A particle on a star with five arms with one lead

A particle hops with amplitude −1 along the bonds 1–2, 1–3, 1–4, 1–5, 1–6, and along semi-infinite chains: one at site 2. The graph's sites have energies ε, and the chains' sites 0. Is the bottom of the spectrum, E₀, a bound state below the band edge −2?
  (a) ε = (−1, 1, 1, 0, 1, 1)
  (b) ε = (0, 0, 0, 0, 0, 0)
  (c) ε = (0, 1, 1, 0, 2, 1)
  (d) ε = (1, 1, 1, 1, 3, 2)

Bounds are rounded outwards (lower ones down, upper ones up). Percentages come from the rounded numbers as printed.

(a) No hopping is positive, so for any positive ψ, H minus the ratios Hψ/ψ is a sum of squares. The least ratio is therefore a lower bound, even if ψ is not normalizable. Let ψ change by a factor x with each step out along a chain, where the ratio is then −x − 1/x. With x = 1/2 and ψ = (18, 6, 5, 7, 5, 5), Hψ on the graph is
  −18 − 6 − 5 − 7 − 5 − 5 = −46, 6 − 18 − 3 = −15, 5 − 18 = −13, −18, 5 − 18 = −13, 5 − 18 = −13
The least ratio is −13/5 there and −5/2 outside, so E₀ ≥ −13/5 = −2.6.

For an upper bound, take x = 1/2 and ψ = (7, 2, 2, 3, 2, 2). A chain at site i has the amplitudes ψᵢx, ψᵢx², …, which add ψᵢ²x²/(1 − x²) to the squared norm and −2ψᵢ²x/(1 − x²) to the energy. Over the chains Σψᵢ² = 4, so ⟨H⟩ = [−2(14 + 14 + 21 + 14 + 14) − 49 + 4 + 4 + 4 + 4 − 4·(4/3)]/[74 + 4·(1/3)] = −577/226 ≤ −2.5530. As that is below −2, the particle binds.

Hence −2.6 ≤ E₀ ≤ −2.5530, a gap of 8.5% of the trial state's binding energy (2.553 − 2 = 0.553). Numerically (uncertified) E₀ ≈ −2.5588, so the lower bound has 88% of the slack.

(b) With x = 3/5 and ψ = (21, 13, 9, 9, 9, 9), Hψ is
  −13 − 9 − 9 − 9 − 9 = −49, −21 − 39/5 = −144/5, −21, −21, −21, −21
The least ratio is −7/3 there and −34/15 outside, so E₀ ≥ −7/3 ≥ −2.3334.

For an upper bound, take x = 4/7 and ψ = (7, 4, 3, 3, 3, 3). Over the chains Σψᵢ² = 16, so ⟨H⟩ = [−2(28 + 21 + 21 + 21 + 21) − 16·(56/33)]/[101 + 16·(16/33)] = −224/97 ≤ −2.3092. As that is below −2, the particle binds.

Hence −2.3334 ≤ E₀ ≤ −2.3092, a gap of 7.8% of the trial state's binding energy (2.3092 − 2 = 0.3092). Numerically E₀ ≈ −2.3094, so the lower bound has over 99% of the slack.

(c) With x = 1 and ψ = (6, 3, 2, 3, 2, 2), Hψ is
  −3 − 2 − 3 − 2 − 2 = −12, 3 − 6 − 3 = −6, 2 − 6 = −4, −6, 4 − 6 = −2, 2 − 6 = −4
The least ratio is −2 there and −2 outside, so E₀ ≥ −2. So nothing binds below the band. Long waves on a chain approach −2, so E₀ = −2.

(d) With x = 1 and ψ = (3, 2, 2, 2, 1, 1), Hψ is
  3 − 2 − 2 − 2 − 1 − 1 = −5, 2 − 3 − 2 = −3, 2 − 3 = −1, 2 − 3 = −1, 3 − 3 = 0, 2 − 3 = −1
The least ratio is −5/3 there and −2 outside, so E₀ ≥ −2. So nothing binds below the band. Long waves on a chain approach −2, so E₀ = −2.